The band edge of a layered potential

(a) A particle on the line has H = −d²/dx² + V (ħ²/2m = 1). V is periodic, and each period has layers of widths w = (1/2, 1/2, 1/4) and heights h = (0, 2, 1). Enclose the bottom E₀ of the spectrum.
(b) As in (a), with h = (0, 6, 1).
(c) As in (a), with h = (0, 16, 1).

Bounds are rounded outwards (lower ones down, upper ones up), the free gap is rounded down, and the rank-one test's sum is rounded up. Percentages come from the rounded numbers as printed.

(a) The bottom belongs to a periodic function, and H ≥ V + W′ − W² for any W. The mean of V is μ = (1 + 1/4)/(5/4) = 1, an upper bound. With W′ = μ − V, W passes the interfaces at 0, 1/2, 0, 0 plus a constant, so centring it gives E₀ ≥ 1 − (1/4)² = 15/16 = 0.9375.

On one period −d²/dx² ≥ Δ(1 − |1⟩⟨1|), with Δ ≤ 4π²/(Σw)², the free gap, and |1⟩ the normalized constant. By Cauchy–Schwarz, H ≥ E if E < Δ and Σw/(h + Δ − E) ≤ Σw/Δ. Here 64π²/25 > 25 = Δ, and E = 967/1000 passes the rank-one test: 500/24033 + 500/26033 + 250/25033 ≤ 0.049998 ≤ 1/20. So E₀ ≥ 967/1000 = 0.967.

For an upper bound let g be periodic with mean zero and g″ = V − μ, so that ∫Vg = −∫g′². At depth t in each layer, the first-order correction is
  g = 1/40 + t/5 − t²/2: ∫g′² = 7/600, ∫g² = 1/1600
  g = t²/2 − 3t/10: ∫g′² = 7/600, ∫g² = 1/1600
  g = t/5 − 1/40: ∫g′² = 1/100, ∫g² = 1/19200
In all ∫g′² = 1/30, ∫g² = 1/768 and ∫(V − μ)g² = 0. So 1 + g gives E₀ ≤ 1 + (−1/30)/(5/4 + 1/768) = 4677/4805 < 0.973362.

So 0.967000 ≤ E₀ ≤ 0.973362, a gap of 24% of the depth below V's mean (0.0266). Numerically (uncertified) E₀ ≈ 0.9733578. On the same scale the lower bounds 0.937500 and 0.967000 miss it by 135% and 24%, and the upper bounds 1.000000 and 0.973362 by 100% and 0.016%.

(b) The mean of V is μ = (3 + 1/4)/(5/4) = 13/5, an upper bound. With W′ = μ − V, W passes the interfaces at 0, 13/10, −2/5, 0 plus a constant, so centring it gives E₀ ≥ 13/5 − (17/20)² = 751/400 = 1.8775.

Here 64π²/25 > 25 = Δ, and E = 23/10 passes the rank-one test: 5/227 + 5/287 + 5/474 ≤ 0.0499966 ≤ 1/20. So E₀ ≥ 23/10 = 2.3.

At depth t in each layer, the first-order correction is
  g = 1/10 + 2t/5 − 13t²/10: ∫g′² = 61/600, ∫g² = 247/48000
  g = −1/40 − 9t/10 + 17t²/10: ∫g′² = 73/600, ∫g² = 307/48000
  g = −1/20 + 4t/5 − 4t²/5: ∫g′² = 7/75, ∫g² = 3/4000
In all ∫g′² = 19/60, ∫g² = 59/4800 and ∫(V − μ)g² = 43/6000. So 1 + g gives E₀ ≤ 13/5 + (−19/60 + 43/6000)/(5/4 + 59/4800) = 71339/30295 < 2.35482.

So 2.30000 ≤ E₀ ≤ 2.35482, a gap of 22% of the depth below V's mean (0.246). Numerically (uncertified) E₀ ≈ 2.354399. On the same scale the lower bounds 1.87750 and 2.30000 miss it by 194% and 22%, and the upper bounds 2.60000 and 2.35482 by 100% and 0.17%.

(c) The mean of V is μ = (8 + 1/4)/(5/4) = 33/5, an upper bound. With W′ = μ − V, W passes the interfaces at 0, 33/10, −7/5, 0 plus a constant, so centring it gives E₀ ≥ 33/5 − (47/20)² = 431/400 > 1.07.

Here 64π²/25 > 25 = Δ, and E = 23/5 passes the rank-one test: 5/204 + 5/364 + 5/428 ≤ 0.049929 ≤ 1/20. So E₀ ≥ 23/5 = 4.6.

At depth t in each layer, the first-order correction is
  g = 23/80 + 9t/10 − 33t²/10: ∫g′² = 147/200, ∫g² = 2301/64000
  g = −7/80 − 12t/5 + 47t²/10: ∫g′² = 553/600, ∫g² = 9143/192000
  g = −9/80 + 23t/10 − 14t²/5: ∫g′² = 817/1200, ∫g² = 2603/384000
In all ∫g′² = 187/80, ∫g² = 2313/25600 and ∫(V − μ)g² = 1379/8000. So 1 + (4/5)g gives E₀ ≤ 33/5 + (−561/250 + 1379/12500)/(5/4 + 2313/40000) < 4.97.

So 4.60 ≤ E₀ ≤ 4.97, a gap of 22% of the depth below V's mean (1.65). Numerically (uncertified) E₀ ≈ 4.951. On the same scale the lower bounds 1.07 and 4.60 miss it by 235% and 21%, and the upper bounds 6.60 and 4.97 by 100% and 1.2%.